Carrying a lower bound's operators from one geometry to the next: 6 electrons in 5 orbitals of vinyl fluoride with its H4–C1–C2–F dihedral at 95°

Vinyl fluoride (C₂H₃F, SMILES C=CF, with its heavy atoms numbered from the left), turned about its C1–C2 bond so that the dihedral H4–C1–C2–F is 95° (from 180°). Bond lengths in Å: C1–C2 1.31; C2–F 1.34. We keep 6 electrons in 5 localized RHF/6-31G orbitals, and freeze the other 18. Filled in the mean field: 1 = σ(C2–F), 2 = p(F), 3 = π(C1–C2). Empty: 4 = σ*(C1–C2–F), 5 = sp(C2) − sp(F).

Let a_p and b_p remove an up and a down electron from orbital p, and E_pq = a_p†a_q + b_p†b_q. Then H = Σ h_pq E_pq + ½ Σ (pq|rs) (E_pq E_rs − δ_qr E_ps) is defined by these rounded integrals, with h_pq = h_qp and (pq|rs) = (qp|rs) = (rs|pq). Any others are set to zero. That can drop small repulsion integrals. With that and the rounding, this H is only a model of the active space. Energies are in millihartree.
h11 = −4100, h22 = −3458, h33 = −1929, h44 = −2197, h55 = −2467, h12 = −58, h13 = −141, h14 = −249, h15 = 332, h23 = −71, h24 = −168, h25 = −141, h34 = 284, h35 = 11, h45 = 176
(11|11) = 909, (11|22) = 736, (11|33) = 314, (11|44) = 532, (11|55) = 602, (22|22) = 854, (22|33) = 262, (22|44) = 438, (22|55) = 483, (33|33) = 456, (33|44) = 420, (33|55) = 366, (44|44) = 536, (44|55) = 493, (55|55) = 596
(12|12) = 68, (14|14) = 75, (15|15) = 118, (24|24) = 37, (25|25) = 30, (34|34) = 98, (35|35) = 16, (45|45) = 45
(11|12) = 10, (11|13) = 12, (11|14) = 89, (11|15) = −118, (11|23) = 9, (11|24) = 54, (11|25) = 45, (11|34) = −101, (11|45) = −126, (22|14) = 115, (22|15) = −153, (22|23) = −8, (22|24) = 101, (22|25) = 80, (22|34) = −73, (22|45) = −98, (33|12) = 11, (33|14) = −35, (33|15) = 34, (33|24) = −29, (33|25) = −17, (33|34) = 41, (33|35) = 11, (33|45) = 26, (44|12) = 32, (44|13) = 21, (44|14) = −23, (44|23) = 13, (44|24) = −10, (44|34) = −58, (44|35) = −8, (44|45) = −21, (55|12) = −13, (55|13) = 9, (55|15) = 24, (55|23) = 14, (55|34) = −81, (55|35) = −31, (55|45) = −42
(12|24) = 16, (12|25) = −23, (12|34) = −10, (13|14) = −14, (13|15) = 9, (13|34) = −15, (14|15) = −81, (14|23) = −10, (14|24) = 39, (14|25) = 20, (14|34) = 10, (14|45) = −26, (15|23) = 10, (15|24) = −37, (15|25) = −38, (15|35) = −14, (15|45) = 34, (23|34) = −17, (24|25) = 9, (24|45) = −21, (25|45) = −16, (34|35) = 25, (34|45) = 20

E₀ is the lowest energy of this finite-basis H for 6 electrons with total spin 0. ⟨H⟩ is linear in the moments γ_pq = ⟨E_pq⟩ and Γ(pq|rs) = ⟨E_pq E_rs⟩ − δ_qr γ_ps, the spin-free one- and two-electron reduced density matrices (RDMs). As H is real, we can take the state to be real, with γ_pq = γ_qp and Γ(pq|rs) = Γ(rs|pq) = Γ(qp|sr). Minimizing ⟨H⟩ over all values of the moments that meet a chosen set of necessary conditions is a semidefinite program, and gives a lower bound (the variational 2-RDM method, or bootstrap).

Our operators are the excitations E_pq, the triplet excitations M_pq = √6 b_p†a_q, the singlet pairs S_pq = b_q a_p + b_p a_q, the triplet pairs T_pq = √6 a_q a_p, the hole pairs S† and T†, and c_p = √2 a_p and c†. The square roots only clear fractions. Averaging a state over all directions of its spin leaves γ and Γ unchanged, so we always do so, for trial states too. Then γ and Γ determine the averages of our operators' products. Normal ordering gives
⟨S_pq†S_rs⟩ = Γ(pr|qs) + Γ(ps|qr)
⟨T_pq†T_rs⟩ = Γ(pr|qs) − Γ(ps|qr)
For holes, add 2δ_pq w_rs + 2δ_rs w_pq − δ_ps w_rq − δ_rq w_ps to each Γ(pq|rs), where w = δ − γ.

The N-representability conditions that we impose are:
- Sum rules, two for the number of electrons and one for the total spin: Σ γ_pp = 6, Σ_r Γ(pq|rr) = 5γ_pq and Σ_r Γ(pr|rq) = −γ_pq.
- Box bounds: 0 ≤ γ_pp ≤ 2, 0 ≤ Γ(pp|qq) ≤ 4, and any other γ is within ±1 and Γ within ±2.
- ⟨A†A⟩ ≥ 0 for each single operator A above.
- The square O†O has ⟨O†O⟩ ≥ 0 for every real combination O of the operators in a chosen basis, so that their moment matrix ⟨A†B⟩ is positive semidefinite. It has a block for each type of operator, and the constant 1 counts as type E. Complete blocks give the P (S, T), Q (S†, T†) and G (E, M) conditions.

This H is small enough to diagonalize, so we do that first. To make a trial state, we take the main kets of the exact lowest state, and optimize and round their amplitudes. This trial state, which we don't normalize, gives an upper bound. In its kets, pq creates the singlet pair a_p†b_q† + a_q†b_p†, and pp creates a_p†b_p†.
ψ = 200|11 22 33⟩ − 34|11 22 44⟩ − 27|11 22 35⟩ − 25|11 22 45⟩ − 20|11 22 55⟩ − 12|22 33 55⟩ − 11|11 22 34⟩ − 6|13 22 55⟩ + 6|22 33 45⟩ + 5|15 22 33⟩ + 5|15 24 33⟩ − 5|22 33 44⟩ − 4|11 33 44⟩ − 4|11 33 55⟩ − 4|12 33 55⟩ + 4|22 44 55⟩ + 3|12 33 44⟩ − 3|13 22 45⟩ − 2|11 23 44⟩ − 2|11 23 45⟩ + 2|12 33 45⟩ + 2|14 22 33⟩ + 2|22 35 44⟩ − |11 33 45⟩ − |14 23 55⟩ − |14 33 55⟩ + |15 23 44⟩ + |15 33 44⟩ − |24 33 55⟩ − |25 33 44⟩
Its energy is U ≈ −11693.126, and its correlation energy, counted from its first ket, is 50. The orbitals hold 1.98, 1.99, 1.83, 0.09 and 0.10 electrons, each rounded separately. By the gap we mean U minus the lower bound, and by a gain or loss a rise or fall of the lower bound. We also solve with complete blocks beforehand, and use that bound and E₀ to judge our progress and decide when to stop.

We start from 47 operators, and add 7 by a quick search that, after each solve, takes the candidate with the highest estimated gain per operator. That gives this basis:
Complete blocks: c, c†
Block E: all but E21, E23, E31, E32, E41, E42, E52, E53 and E54
Block M: M11, M15, M22, M33, M34, M43, M44, M51, M55
Block S: S11, S15, S22, S33, S34, S44, S55
Block S†: S11†, S15†, S22†, S33†, S34†, S44†, S55†
Block T: T15, T34
Block T†: T15†, T34†
The bound is then −12604.

At each step we look for single operators or small groups that would rule out the current minimizer, and shortlist them, mainly by cheap estimates that use ψ. We try each candidate by solving again, and keep the one that raises the bound most per operator. Those that we show or work through are picked afterwards: the winner, and a sample that favours large gains and violations. Choices are made before rounding, and ties or very near ties are broken arbitrarily. Gains, losses and computed bounds follow from the rounded gaps, so a very small gain or loss shows as zero. Moments, matrix entries, weights and other diagnostics are each rounded from unrounded values, so they can disagree in the last digits, or show as zero when small. Numbers are computed in floating point unless they are called proved. Proved bounds are rounded outwards, and the windows between them come from the printed numbers, as do percentages. By the minimizer we mean the optimal moments, taken near their analytic centre if they aren't unique.

In tables, O combines the new operators, and perhaps some already in the basis, so that its square has a negative average at the minimizer.

Steps 1 to 3, showing only what we keep:
step | gap | add | O | ⟨O†O⟩ | in ψ | gain
1 | 911 | E32 | E32 − 0.8 E14 + 0.8 E15 | −5.7 | 0.20 | 293
2 | 618 | E41 | E24 + E41 − 0.8 E32 | −4.6 | 2.0 | 265
3 | 353 | E54 | E25 − E54 | −3.5 | 0.12 | 200

The dual solution is a certificate: it writes ⟨H⟩ as the bound plus nonnegative terms, such as weighted squares. A term's slack is its value in ψ, so the slacks add up to the gap and show where the bound, or ψ, falls short. In a tight certificate, an operator's square can therefore have a large weight only if the operator nearly annihilates ψ. A certificate's split into squares isn't unique, so squares that we quote in different places can come from different splits.

Step 4. The gap is 153.1. We try 48 candidates.
The off-diagonal moments that lower the minimizer's energy most, relative to ψ, are Γ(11|45) = 0.50 (0.15 in ψ; coefficient −252 in ⟨H⟩, counting every term with this moment), Γ(22|45) = 0.44 (0.14 in ψ; coefficient −196 in ⟨H⟩), γ25 = 0.14 (0.00 in ψ; coefficient −282 in ⟨H⟩) and γ24 = 0.11 (0.00 in ψ; coefficient −336 in ⟨H⟩).
As a check, we then solve for each operator not yet in block E, with these gains: E21 → 11.5; E23 → 23.5; E31 → 8.0; E42 → 61.6; E52 → 54.8; E53 → 10.1.
And for each not yet in block M: M12 → 0.6; M13 → 2.0; M14 → 9.9; M21 → 3.4; M23 → 7.0; M24 → 5.8; M25 → 5.0; M31 → 1.2; M32 → 4.1; M35 → 11.0; M41 → 0.3; M42 → 0.1; M45 → 1.8; M52 → 5.9; M53 → 5.3; M54 → 8.5.
And for each not yet in block S: S12 → 3.4; S13 → 0.8; S14 → 0.4; S23 → 0.0; S24 → 10.7; S25 → 0.1; S35 → 0.6; S45 → 41.4.
And for each not yet in block S†: S12† → 21.0; S13† → 5.4; S14† → 3.0; S23† → 10.7; S24† → 15.0; S25† → 3.0; S35† → 5.1; S45† → 46.0.
The best of these is also the best of our candidates. We keep E42, which moves an electron from p(F) to σ*(C1–C2–F).

If a square averages to −v at the minimizer, forcing it up to zero should raise the bound by about kv²/2, where k is its stiffness. A new operator often gains more than that, since it allows other squares too. One extra solve gives the stiffness of every square: 1/k = gᵀ(∇²Φ)⁻¹g, where g is the gradient of that average with respect to the independent moments, and Φ = −μ Σ log det is the interior-point solver's barrier, summed over the blocks and scalar inequalities, at the central path's point with μ = gap/200.

Step 5. The gap is 91.5. We try 50 candidates, and show 10.
Terms with most slack, taking at most one from each block: the square of E55 − 0.85 E14 − 0.83 E25 − 2.37 + … with weight 61 has 40.
Off the diagonal, the energy is lowered most by Γ(11|45) = 0.38 (0.15 in ψ; coefficient −252 in ⟨H⟩), Γ(22|45) = 0.35 (0.14 in ψ; coefficient −196 in ⟨H⟩) and Γ(15|51) = −0.30 (−0.08 in ψ; coefficient 118 in ⟨H⟩).
add | lowest eigenvector of the enlarged matrix | eigenvalue −v | eigenvector's square in ψ | k | kv²/2 | gain
E21 | 0.7 E21 + 0.5 E24 − 0.4 E25 + 0.3 E54 + … | −0.14 | 0.020 | 12 | 0.1 | 7.1
E23 | 0.7 E23 − 0.5 E14 − 0.3 E34 + 0.3 E15 + … | −0.72 | 0.025 | 10 | 2.6 | 23.0
E52 | 0.7 E15 − 0.5 E14 − 0.2 E52 − 0.2 E22 + … | −0.10 | 0.10 | 690 | 3.5 | 15.0
M21 | 0.7 M34 + 0.7 M21 − 0.1 M33 − 0.1 M43 + … | −0.89 | 0.039 | 11 | 4.4 | 4.9
M23 | 0.7 M23 + 0.6 M34 − 0.3 M33 − 0.2 M15 + … | −1.1 | 0.02 | 1.0 | 0.6 | 5.4
S45 | 0.9 S45 + 0.4 S33 + 0.2 S44 − 0.1 S34 + … | −0.55 | 0.25 | 45 | 6.8 | 11.2
S12† | 0.8 S12† − 0.3 S33† − 0.3 S22† − 0.2 S55† + … | −0.28 | 0.13 | 140 | 5.5 | 13.4
S14† | 0.6 S14† + 0.4 S15† + 0.3 S11† + 0.3 S33† + … | −0.053 | 0.015 | 610 | 0.9 | 1.9
S45† | 0.8 S33† + 0.5 S45† − 0.2 S11† + 0.2 S44† + … | −0.72 | 0.20 | 33 | 8.6 | 12.7
T24† | 0.7 T15† + 0.7 T24† + 0.07 T34† | −0.10 | 0.005 | 550 | 2.8 | 4.0
We keep E23, which moves an electron from π(C1–C2) to p(F). Since E23 puts an electron into the nearly full p(F), it nearly annihilates ψ, and its square averages to only 0.0060 there. The new certificate has E23 in the square of E23 + 0.45 E33 − 0.29 E14 − 0.87 + …, with weight 34, and its cross terms with E23 supply all of the coefficient −20 of Γ(14|32) in ⟨H⟩.

Steps 6 to 17, showing only what we keep:
step | gap | add | O | ⟨O†O⟩ | in ψ | gain
6 | 68.5 | S45† | S33† + 0.6 S45† | −0.64 | 0.39 | 16.0
7 | 52.5 | E52 | E15 − 0.2 E52 + 0.1 E51 | −0.052 | 0.076 | 14.8
8 | 37.7 | S13† | S13† − 0.2 S55† | −0.14 | 0.11 | 6.1
9 | 31.6 | S12† | S12† + 0.1 S44† − 0.1 S55† | −0.039 | 0.050 | 4.0
10 | 27.57 | S14† | S14† + 0.6 S15† + 0.5 S11† | −0.084 | 0.026 | 4.44
11 | 23.13 | E21 | E21 − 0.8 E34 + 0.4 E35 | −0.13 | 0.026 | 4.57
12 | 18.56 | E53 | E34 − 0.6 E23 + 0.5 E24 + 0.2 E43 + 0.2 E53 + 0.1 E33 | −0.029 | 0.026 | 3.54
13 | 15.02 | S35† | S11† + 0.8 S35† | −0.24 | 0.074 | 2.82
14 | 12.20 | T14† | T15† − 0.9 T14† − 0.3 T34† | −0.050 | 0.0065 | 2.63
15 | 9.57 | S25† | S25† + 0.8 S22† + 0.7 S14† | −0.043 | 0.0069 | 1.02
16 | 8.55 | S24† | S15† − S24† + 0.9 S14† | −0.027 | 0.024 | 1.14
17 | 7.41 | E31 | E21 − 0.7 E45 + 0.55 E44 + 0.3 E31 − 0.2 E55 − 0.06 E43 | −0.0034 | 0.016 | 1.31

With 17 operators added, the gap is 6.10. We stop here, and accept this gap against the 2.316 that complete blocks would leave. We try removing each operator in turn, and drop 20 that add little. We keep these, with a gap of 6.32:
Block E: all but E22
Block M: M15, M33, M34, M43, M51
Block S: S11, S33, S44, S55
Block S†: all but S23†
Block T†: T14†, T15†, T34†

The sum-of-squares certificate for the conditions that we chose, rounded to rational numbers and verified in exact arithmetic, proves E₀ ≥ −11699.45. These are some of its main squares:
weight | operator | slack
313 | E15 − 0.73 E14 + 0.4 E33 − 1.03 + … | 1.0
191 | S11† − 0.15 S15† + 0.1 S14† + 0.1 S13† + … | 0.2
151 | E34 + 0.28 E33 + 0.27 E14 − 0.26 + … | 0.5
104 | E21 + 0.66 E44 − 0.55 E45 − 0.79 + … | 0.5
Since E15 puts an electron into the nearly full σ(C2–F), it nearly annihilates ψ, and its square averages to only 0.017 there.

With the trial state, we have proved −11699.45 ≤ E₀ ≤ −11693.12, a window of 6.33, or 13% of ψ's correlation energy. Our earlier diagonalization gave E₀ ≈ −11693.80, so the lower bound is off by 5.65 and the upper by 0.68.

The next geometry: 6 electrons in 5 orbitals of vinyl fluoride with its H4–C1–C2–F dihedral at 100°. The orbitals are now 1 = σ(C2–F), 2 = p(F), 3 = π(C1–C2), 4 = π*(C1–C2), 5 = σ*(C2–F). We number each geometry's orbitals to match the last as well as we can, by their names, integrals and mean-field density, and carry each operator over by those numbers. H now has these integrals:
h11 = −4114, h22 = −3473, h33 = −1994, h44 = −2090, h55 = −2561, h12 = −56, h13 = −153, h14 = −156, h15 = 381, h23 = −97, h24 = −191, h25 = −90, h34 = 300, h35 = −7, h45 = 116
(11|11) = 906, (11|22) = 736, (11|33) = 327, (11|44) = 465, (11|55) = 660, (22|22) = 862, (22|33) = 270, (22|44) = 383, (22|55) = 529, (33|33) = 454, (33|44) = 445, (33|55) = 373, (44|44) = 513, (44|55) = 475, (55|55) = 631
(12|12) = 68, (14|14) = 38, (15|15) = 156, (24|24) = 37, (25|25) = 25, (34|34) = 121, (35|35) = 14, (45|45) = 36
(11|12) = 9, (11|13) = 17, (11|14) = 56, (11|15) = −136, (11|23) = 14, (11|24) = 61, (11|25) = 28, (11|34) = −102, (11|45) = −100, (22|14) = 74, (22|15) = −180, (22|24) = 113, (22|25) = 50, (22|34) = −70, (22|45) = −81, (33|12) = 11, (33|14) = −26, (33|15) = 46, (33|24) = −32, (33|25) = −10, (33|34) = 29, (33|45) = 16, (44|12) = 26, (44|13) = 17, (44|14) = −26, (44|15) = 34, (44|23) = 12, (44|24) = −20, (44|34) = −45, (44|45) = −10, (55|12) = −9, (55|13) = 8, (55|14) = 13, (55|23) = 16, (55|24) = 15, (55|34) = −99, (55|35) = −22, (55|45) = −37
(12|24) = 11, (12|25) = −27, (12|34) = −8, (12|45) = −12, (13|14) = −9, (13|34) = −14, (14|15) = −60, (14|24) = 28, (14|34) = 9, (14|45) = −8, (15|23) = 11, (15|24) = −51, (15|25) = −27, (15|34) = −16, (15|35) = −14, (15|45) = 37, (23|34) = −22, (24|45) = −18, (34|35) = 17, (34|45) = 16, (35|45) = −11

As before, we first diagonalize H, solve with complete blocks, and make a trial state:
ψ = 500|11 22 33⟩ − 107|11 22 44⟩ − 44|11 22 45⟩ − 35|22 33 55⟩ − 24|11 22 55⟩ − 16|11 22 34⟩ − 12|11 22 35⟩ + 12|15 24 33⟩ − 11|11 33 44⟩ − 11|13 22 55⟩ + 10|22 33 45⟩ + 10|22 44 55⟩ − 9|11 23 44⟩ − 8|12 33 55⟩ − 8|13 22 44⟩ − 7|11 33 55⟩ + 7|12 33 44⟩ − 7|22 33 44⟩ − 6|11 24 33⟩ − 6|13 22 45⟩ − 4|11 23 45⟩ + 4|15 22 33⟩ + 3|14 22 33⟩ − 3|24 33 55⟩ + 2|11 25 44⟩ + 2|15 22 34⟩ + 2|15 23 44⟩ + 2|15 33 44⟩ + 2|22 35 44⟩ − |25 33 44⟩
Its energy is U ≈ −11795.322, and its correlation energy, counted from its first ket, is 51. The orbitals hold 1.98, 1.99, 1.88, 0.11 and 0.04 electrons.

With the same 51 operators, the bound is −11801.49 and the gap is 6.17. This is what removing some of them would lose, for the last H and for this one:
operator | loss before | loss now
E41 | 7.19 | 2.33
M15 | 0.24 | 0.13
S55 | 0.81 | 0.61
S13† | 1.76 | 1.57
S33† | 8.12 | 4.79
S45† | 8.84 | 6.81

Step 1. The gap is 6.17. We try 44 candidates, and show 10.
Terms with most slack: the square of S14† + 0.55 S25† + 0.54 S15† − 0.26 S24† + … with weight 94 has 1.1; the square of E45 − 0.75 E44 + 0.73 E13 + 1.05 + … with weight 43 has 0.9.
(a) The minimizer has Γ(23|34) = 0.037 (0.023 in ψ; coefficient −44 in ⟨H⟩) and Γ(22|33) = 3.723 (3.741 in ψ). For A = S23†, B = S34† and C = S35†,
⟨A†A⟩ = 2 − γ22 − γ33 + Γ(22|33) + Γ(23|32) = 0
⟨A†B⟩ = −γ24 + Γ(23|34) + Γ(24|33) = 0.017, ⟨B†B⟩ = 2 − γ33 − γ44 + Γ(33|44) + Γ(34|43) = 0.03
⟨A†C⟩ = −γ25 + Γ(23|35) + Γ(25|33) = 0.030, ⟨B†C⟩ = −γ45 + Γ(33|45) + Γ(34|53) = −0.044, ⟨C†C⟩ = 2 − γ33 − γ55 + Γ(33|55) + Γ(35|53) = 0.10
So O = A − 0.7B − 0.5C has ⟨O†O⟩ = −0.045, against 0.0048 in ψ.
Adding S23† would give the enlarged matrix the lowest eigenvalue −0.031, whose eigenvector's square has stiffness 600, which suggests a gain of 0.29. It gains 0.71.
(b) The minimizer has γ55 = 0.044 (0.037 in ψ) and γ13 = 0.022 (0.016 in ψ; coefficient −306 in ⟨H⟩). For A = T15†, B = T34† and C = T35†,
⟨A†A⟩ = 6 − 3γ11 − 3γ55 + Γ(11|55) − Γ(15|51) = 0.003
⟨A†B⟩ = Γ(13|54) − Γ(14|53) = 0.005, ⟨B†B⟩ = 6 − 3γ33 − 3γ44 + Γ(33|44) − Γ(34|43) = 0.053
⟨A†C⟩ = −3γ13 + Γ(13|55) − Γ(15|53) = −0.045, ⟨B†C⟩ = −3γ45 + Γ(33|45) − Γ(34|53) = −0.131, ⟨C†C⟩ = 6 − 3γ33 − 3γ55 + Γ(33|55) − Γ(35|53) = 0.30
So O = A + 0.9B + 0.5C has ⟨O†O⟩ = −0.033, against 0.0052 in ψ.
Adding T35† would give eigenvalue −0.016 and stiffness 4900, so we expect 0.63. It gains 0.64.
Gains from other candidates: M21 → 0.06; M24 → 0.09; M24, M25 and M54 → 0.22; M31 → 0.07; M53 → 0.19; S34 → 0.19; S45 → 0.27; T24† → 0.05.
We keep S23†, which puts a singlet pair into p(F) and π(C1–C2). To see why S23† and S44† go together, note that S23†|11 23 44⟩ = −S44†|11 22 33⟩. These kets have amplitudes −9 and 500 in ψ, so they cancel in S23† − 0.018 S44†. Its square averages to 0.00063 in ψ, against 0.0018 for S23† alone. The new certificate has S23† in the square of S23† − 0.4 S15† − 0.35 S34† + 0.34 S24† + …, with weight 33, and its cross terms with S23† supply −23 of the coefficient −44 of Γ(23|34) in ⟨H⟩.

Step 2. The gap is 5.46. We try 44 candidates, and show 8.
(a) The minimizer has γ55 = 0.042 (0.037 in ψ) and γ44 = 0.115 (0.110 in ψ). For A = T34†, B = T15† and C = T35†,
⟨A†A⟩ = 6 − 3γ33 − 3γ44 + Γ(33|44) − Γ(34|43) = 0.051
⟨A†B⟩ = Γ(13|54) − Γ(14|53) = 0.007, ⟨B†B⟩ = 6 − 3γ11 − 3γ55 + Γ(11|55) − Γ(15|51) = 0.004
⟨A†C⟩ = −3γ45 + Γ(33|45) − Γ(34|53) = −0.129, ⟨B†C⟩ = −3γ13 + Γ(13|55) − Γ(15|53) = −0.040, ⟨C†C⟩ = 6 − 3γ33 − 3γ55 + Γ(33|55) − Γ(35|53) = 0.29
So O = A + 0.9B + 0.5C has ⟨O†O⟩ = −0.026, against 0.0049 in ψ.
Adding T35† would give eigenvalue −0.012 and stiffness 5400, so we expect 0.39. It gains 0.49.
(b) The minimizer has Γ(35|45) = 0.0198 (0.003 in ψ; coefficient −22 in ⟨H⟩), Γ(33|44) = 0.015, Γ(34|43) = 0 and Γ(55|55) = 0.023. For O = S34 − 0.7 S55,
⟨O†O⟩ = [Γ(33|44) + Γ(34|43)] + 0.98Γ(55|55) − 2.8Γ(35|45) = 0.0150 + 0.0225 − 0.0554 = −0.0179, against 0.019 in ψ.
Adding S34 would give eigenvalue −0.023 and stiffness 290, so we expect 0.08. It gains 0.13.
(c) The minimizer has Γ(45|55) = 0.0136 (0.007 in ψ; coefficient −74 in ⟨H⟩), Γ(15|15) = −0.162 (−0.137 in ψ; coefficient 156 in ⟨H⟩), Γ(45|54) = 0.000 (0.014 in ψ; coefficient 36 in ⟨H⟩), Γ(11|11) = 1.97, Γ(14|15) = 0.053, Γ(44|55) = 0.039 and Γ(55|55) = 0.0230. For O = S55 − 0.8 S45 + 0.1 S11,
⟨O†O⟩ = 2Γ(55|55) + 0.64[Γ(44|55) + Γ(45|54)] + 0.02Γ(11|11) − 3.2Γ(45|55) + 0.4Γ(15|15) − 0.32Γ(14|15) = 0.0460 + 0.0250 + 0.0394 − 0.0435 − 0.0648 − 0.0170 = −0.0149, against 0.0056 in ψ.
Adding S45 would give eigenvalue −0.011 and stiffness 4800, so we expect 0.29. It gains 0.32.
Gains from other candidates: M31 and M32 → 0.13; M35 → 0.01; M53 → 0.20; S35 → 0.11; T12† and T35† → 0.83.
We keep T35†, which puts a triplet pair into π(C1–C2) and σ*(C2–F). The new certificate has T35† in the square of T34† + 0.94 T15† + 0.53 T35† + 0.09 T14†, with weight 34, and its cross terms with T35† supply −102 of the coefficient −306 of γ13 in ⟨H⟩.

Step 3. The gap is 4.97. We try 36 candidates, and show 8.
Off the diagonal, the energy is lowered most by Γ(34|34) = −0.425 (−0.399 in ψ; coefficient 121 in ⟨H⟩), Γ(15|22) = 0.030 (0.022 in ψ; coefficient −360 in ⟨H⟩), Γ(15|15) = −0.154 (−0.137 in ψ; coefficient 156 in ⟨H⟩) and γ34 = −0.0460 (−0.0430 in ψ; coefficient 600 in ⟨H⟩).
add | eigenvector | −v | in ψ | k | kv²/2 | gain
M14 | 0.8 M15 − 0.5 M14 − 0.2 M34 + 0.2 M33 + … | −0.0083 | 0.0088 | 6300 | 0.22 | 0.36
M21 | 0.8 M15 + 0.5 M33 + 0.3 M21 − 0.2 M34 + … | −0.0019 | 0.0073 | 13000 | 0.02 | 0.04
M32 | 0.8 M33 + 0.5 M15 − 0.3 M34 − 0.08 M32 + … | −0.0013 | 0.0087 | 4000 | <0.01 | 0.01
M52 | M15 + 0.3 M33 − 0.08 M51 + 0.017 M52 + … | −0.0015 | 0.0059 | 15000 | 0.02 | 0.03
S34 | 0.7 S55 − 0.7 S34 + 0.1 S44 + 0.06 S11 + … | −0.038 | 0.0075 | 320 | 0.23 | 0.26
S45 | 0.7 S55 − 0.7 S45 + 0.08 S11 + 0.03 S44 + … | −0.017 | 0.0034 | 3600 | 0.52 | 0.54
T12† | 0.8 T12† − 0.6 T34† − 0.3 T35† + 0.1 T15† + … | −0.018 | 0.0020 | 790 | 0.13 | 0.34
T25† | 0.7 T25† − 0.6 T15† − 0.3 T14† − 0.2 T34† + … | −0.0078 | 0.0023 | 8000 | 0.24 | 0.29
We keep S45, which takes a singlet pair from π*(C1–C2) and σ*(C2–F). The operator S45 − 0.5 S44 takes an electron from the combination of orbitals φ5 − 0.5φ4 (where φ_p is orbital p), which holds only 0.017 electrons. So its square averages to only 0.0090 in ψ, against 0.034 for S45 alone. The new certificate has S45 in the square of S55 − 0.82 S45 + 0.32 S44 + 0.1 S11 + …, with weight 30.

Step 4. The gap is 4.43. We try 40 candidates.
Slack in each block or other part of the certificate, leaving out any that rounds to zero: single operators 0.27, E 2.18, M 0.23, S 0.32, S† 1.05, T† 0.38.
As a check, we then solve for each operator not yet in block M, with these gains: M11 → 0.00; M12 → 0.00; M13 → 0.01; M14 → 0.08; M21 → 0.04; M22 → 0.00; M23 → 0.00; M24 → 0.00; M25 → 0.00; M31 → 0.06; M32 → 0.06; M35 → 0.00; M41 → 0.01; M42 → 0.00; M44 → 0.02; M45 → 0.01; M52 → 0.00; M53 → 0.21; M54 → 0.00; M55 → 0.03.
And for each not yet in block S: S12 → 0.02; S13 → 0.15; S14 → 0.00; S15 → 0.03; S22 → 0.15; S23 → 0.06; S24 → 0.00; S25 → 0.01; S34 → 0.40; S35 → 0.05.
And for each not yet in block T†: T12† → 0.31; T13† → 0.01; T23† → 0.09; T24† → 0.15; T25† → 0.27; T45† → 0.06.
The best of these is also the best of our candidates. We keep S34, which takes a singlet pair from π(C1–C2) and π*(C1–C2).

With 4 operators added, the gap is 4.03. We stop here, and accept this gap against the 1.349 that complete blocks would leave. We try removing each operator in turn, but drop none.

The sum-of-squares certificate for the conditions that we chose, rounded to rational numbers and verified in exact arithmetic, proves E₀ ≥ −11799.36. These are some of its main squares:
weight | operator | slack
464 | E15 − 0.39 E14 + 0.35 E33 − 0.93 + … | 0.41
179 | S11† − 0.23 S15† + 0.08 S13† + 0.07 S14† + … | 0.07
147 | E34 + 0.31 E33 + 0.22 E44 − 0.39 + … | 0.22
63 | T34† + 0.43 T35† + 0.34 T14† | 0.15
The sum E33 + E44 counts the electrons in π(C1–C2) and π*(C1–C2) together, and that number fluctuates much less than its parts: its variance is 0.033 in ψ, against 0.23 for E33 alone.

With the trial state, we have proved −11799.36 ≤ E₀ ≤ −11795.32, a window of 4.04, or 7.9% of ψ's correlation energy. Our earlier diagonalization gave E₀ ≈ −11795.50, so the lower bound is off by 3.86 and the upper by 0.18.

The next geometry: 6 electrons in 5 orbitals of vinyl fluoride with its H4–C1–C2–F dihedral at 130°. H now has these integrals:
h11 = −4147, h22 = −3492, h33 = −2091, h44 = −1963, h55 = −2637, h12 = −36, h13 = −106, h14 = −38, h15 = 405, h23 = −117, h24 = −185, h25 = −26, h34 = 321, h35 = −11, h45 = 20
(11|11) = 904, (11|22) = 738, (11|33) = 346, (11|44) = 403, (11|55) = 711, (22|22) = 880, (22|33) = 276, (22|44) = 324, (22|55) = 574, (33|33) = 457, (33|44) = 465, (33|55) = 390, (44|44) = 500, (44|55) = 444, (55|55) = 665
(12|12) = 67, (13|13) = 8, (14|14) = 13, (15|15) = 184, (23|23) = 5, (24|24) = 26, (25|25) = 24, (34|34) = 139, (35|35) = 15, (45|45) = 26
(11|12) = 5, (11|13) = 14, (11|14) = 13, (11|15) = −145, (11|23) = 18, (11|24) = 58, (11|25) = 8, (11|34) = −103, (11|45) = −37, (22|13) = 10, (22|14) = 20, (22|15) = −200, (22|24) = 106, (22|25) = 12, (22|34) = −64, (22|45) = −32, (33|12) = 9, (33|14) = −10, (33|15) = 60, (33|24) = −29, (33|34) = 5, (44|12) = 12, (44|13) = 6, (44|14) = −11, (44|15) = 59, (44|24) = −25, (44|34) = −18, (55|13) = 6, (55|14) = 7, (55|15) = −26, (55|23) = 17, (55|24) = 26, (55|34) = −113, (55|35) = −9, (55|45) = −15
(12|13) = 9, (12|25) = −31, (12|35) = 10, (12|45) = −18, (13|14) = −8, (13|34) = −6, (13|35) = 10, (13|45) = −12, (14|15) = −18, (14|24) = 8, (14|25) = −7, (14|35) = −10, (14|45) = 11, (15|23) = 9, (15|24) = −50, (15|25) = −7, (15|34) = −27, (15|35) = −6, (15|45) = 17, (23|34) = −21, (24|34) = −6, (24|45) = −5, (34|45) = 5, (35|45) = −17

As before, we first diagonalize H, solve with complete blocks, and make a trial state:
ψ = 200|11 22 33⟩ − 42|11 22 44⟩ − 15|22 33 55⟩ − 6|11 23 44⟩ − 5|11 22 45⟩ + 4|15 24 33⟩ + 3|11 22 35⟩ − 3|11 33 44⟩ − 3|13 22 45⟩ + 3|22 44 55⟩ − 2|11 22 55⟩ − 2|11 24 33⟩ − 2|11 33 55⟩ − 2|13 22 44⟩ − 2|13 22 55⟩ + |15 23 44⟩ − |24 33 55⟩
Its energy is U ≈ −11989.298, and its correlation energy, counted from its first ket, is 50. The orbitals hold 1.99, 2.00, 1.91, 0.09 and 0.02 electrons, each rounded separately.

With the same 55 operators, the bound is −11993.40 and the gap is 4.10. This is what removing some of them would lose, for the last H and for this one:
operator | loss before | loss now
E31 | 0.72 | 0.65
E32 | 0.19 | 0.14
E42 | 7.90 | 7.10
M51 | 0.17 | 0.84
S11 | 0.85 | 0.36
S34† | 1.06 | 0.36
S55† | 4.89 | 2.98

We add nothing here, and accept this gap against the 1.982 that complete blocks would leave. We try removing each operator in turn, and drop M33, which adds little. The gap is then 4.18.

The sum-of-squares certificate for the conditions that we chose, rounded to rational numbers and verified in exact arithmetic, proves E₀ ≥ −11993.49. These are some of its main squares:
weight | operator | slack
576 | E15 + 0.35 E33 + 0.34 E44 − 0.95 + … | 0.71
203 | E34 + 0.24 E33 + 0.23 E44 − 0.21 + … | 0.15
89 | M15 − 0.08 M51 − 0.05 M34 + 0.03 M43 | 0.16
11 | M34 − 0.22 M43 + … | 0.11
The sum E33 + E44 counts the electrons in π(C1–C2) and π*(C1–C2) together, and that number fluctuates much less than its parts: its variance is 0.0068 in ψ, against 0.17 for E33 alone.

With the trial state, we have proved −11993.49 ≤ E₀ ≤ −11989.29, a window of 4.20, or 8.4% of ψ's correlation energy. Our earlier diagonalization gave E₀ ≈ −11990.19, so the lower bound is off by 3.30 and the upper by 0.90.

Here is a summary, with the gap that each H has if we give it the final basis, or complete blocks:
H4–C1–C2–F in degrees | gap at first | added | dropped | kept | gap then | with the final basis | with complete blocks
95 | 911 | 17 | 20 | 51 | 6.32 | 6.01 | 2.316
100 | 6.17 | 4 | 0 | 55 | 4.03 | 4.37 | 1.349
130 | 4.10 | 0 | 1 | 54 | 4.18 | 4.18 | 1.982